Sum-rule bounds on the π polarizability of nitrosobenzene

Nitrosobenzene, C₆H₅NO, has the SMILES O=Nc1ccccc1, whose order numbers its heavy atoms. It is held planar, with these (y, z) in Å: O1 (0.37, 3.23), N2 (−0.58, 2.47), C3 (−0.24, 1.07), C4 (1.08, 0.59), C5 (1.29, −0.79), C6 (0.21, −1.67), C7 (−1.10, −1.19), C8 (−1.33, 0.19). Hydrogens lie on the outer bisectors, with C–H = 1.09 Å. Ĥ is the Coulomb Hamiltonian of 8 π electrons (48 more are frozen) in 8 orbitals: π₁² π₂² π₃² π₄² of Hartree–Fock (RHF) in cc-pVDZ, and the 4 virtual π combinations closest to the STO-3G space. Its rounded integrals define a finite-basis problem, not the continuum one. Energies are in Eh, with totals counted from E(RHF) = −359.373 Eh. The Fock levels are π₁ −0.597 (41% on O1), π₂ −0.511, π₃ −0.358 (28% on C5), π₄ −0.355 (33% on C7), π₅ 0.121 (33% on N2), π₆ 0.219 (26% each on C5 and C8), π₇ 0.264 (25% on C6) and π₈ 0.451. Percentages are uncertified weights of orbitals on atoms and, below, of vectors in excitations i → a of the RHF determinant (only the largest are listed).

ψ is the lowest of 1764 ¹A′ states (in Cs). An excited state n, at ω above it, has strength s = |⟨n|Z|ψ⟩|², where Z sums the electrons' coordinates. Bound α_zz = 2Σs/ω, and likewise α_yy, in atomic units, from the sums m_k = Σsωᵏ, which are expectation values in ψ, and a sharp floor under ω. Bounds are rounded outwards. Widths are taken from the printed bounds; other table entries, intermediate steps and diagnostics use unrounded values.

Z takes ψ into 1763 excited ¹A′ states, as 35% π₃ → π₅, 24% π₄ → π₆ and 12% π₄ → π₅. The lowest (20% π₄ → π₅) has ω ≥ Δ = 0.231. Both ψ and Δ come from an untimed diagonalization, and are then verified. The sums are m₀ = 6.28979, m₁ = 2.48872, m₂ = 1.03579 and m₃ = 0.464973. Putting every ω at Δ gives Unsöld's α_zz ≤ 2m₀/Δ = 12.580/0.231 ≈ 54.5. The mean is a₁ = m₁/m₀ = 0.39568, so by convexity α_zz ≥ 12.580/0.39568 ≈ 31.7. With the variance b₁² = m₂/m₀ − a₁² ≈ 0.00812, the worst case is a 2×2 matrix with elements a₁, b₁ and a* that has one level at Δ. That needs a* = 0.231 + 0.00812/(0.39568 − 0.231) ≈ 0.2803, so α_zz ≤ 12.580/(0.39568 − 0.00812/0.2803) ≈ 34.4. From m₃ the true element is a₂ ≈ 0.6840, and 12.580/(0.39568 − 0.00812/0.6840) ≈ 32.77 is a lower bound again. In general the sums through m_2k fix k Lanczos steps, and α_zz = 2m₀/(a₁ − b₁²/(a₂ − b₂²/…)). As the derivatives of 1/ω alternate in sign, this is too low when cut off after a_k (Gauss), and too high when closed by the a* that puts a pole at Δ (Radau):
k | a_k | b_k | a* | α_zz ≥ | ≤ | width/middle
1 | 0.3957 | 0.09011 | 0.2803 | 31.7 | 34.4 | 8.2%
2 | 0.6840 | 0.2988 | 0.4521 | 32.77 | 33.20 | 1.3%
3 | 0.8713 | 0.3744 | 0.5655 | 32.955 | 33.047 | 0.28%
4 | 1.225 | 0.4637 | 0.5570 | 32.988 | 33.009 | 0.064%
5 | 1.361 | 0.6144 | 0.7003 | 32.9944 | 32.9997 | 0.016%

The 5 steps take 9 ms. At k = 2, Gauss puts the rounded strengths 5.812 at 0.370 and 0.478 at 0.710, and Radau 0.603 at 0.231, 5.551 at 0.401 and 0.136 at 0.900. The uncertified spectrum's main lines are 1.34 at 0.304 (30% π₃ → π₅), 1.15 at 0.351 (21% π₃ → π₅) and 2.08 at 0.403 (37% π₄ → π₆). Radau's pole at Δ gives 16% of its bound, but the real level only 0.16% of α_zz. The upper side has 47% of the unrounded slack. The oscillator strengths sum to 2m₁ = 4.98, against 8 active electrons.

Y takes ψ into 1763 excited ¹A′ states, as 26% π₃ → π₆, 20% π₄ → π₇ and 9.8% π₄ → π₅. The lowest (20% π₄ → π₅) has ω ≥ Δ = 0.231. Here m₀ = 5.170, so α_yy ≤ 10.34/0.231 ≈ 44.8, and then:
k | a_k | b_k | a* | α_yy ≥ | ≤ | width/middle
1 | 0.4637 | 0.09555 | 0.2702 | 22.2 | 24.1 | 8.2%
2 | 0.7272 | 0.2759 | 0.3975 | 22.91 | 23.15 | 1.0%
3 | 0.8873 | 0.3924 | 0.5453 | 23.003 | 23.053 | 0.22%

By each table's last row, the difference α_zz − α_yy lies in [9.9414, 9.9967], and its sign is settled at k = 1. At a frequency ν < 0.231, 2/ω becomes 1/(ω − ν) + 1/(ω + ν). At k = 5, the ν² coefficient of α_zz lies in [247.1, 248.4], and α_zz(ν) in:
ν | k = 1 | k = 2 | k = 5
0.069 | [32.7, 36.1] | [33.92, 34.55] | [34.219, 34.232]
0.14 | [36.3, 44.0] | [38.0, 40.1] | [38.778, 38.869]
0.21 | [44.2, 100.3] | [47.8, 68.5] | [50.3, 52.9]

Changing N2–C3 from 1.44 Å (moving its two sides rigidly), with new orbitals:
N2–C3 | Δ | m₀ | a₁ | b₁ | α_zz at k = 1 | at k = 5
1.30 Å | 0.219 | 6.906 | 0.3760 | 0.0961 | [36.7, 40.3] | [38.4827, 38.4917]
1.60 Å | 0.238 | 5.792 | 0.4144 | 0.0843 | [27.9, 29.8] | [28.7670, 28.7699]
1.70 Å | 0.240 | 5.574 | 0.4232 | 0.0813 | [26.3, 28.0] | [27.0054, 27.0075]

So α_zz falls at each step from 1.30 Å to 1.70 Å.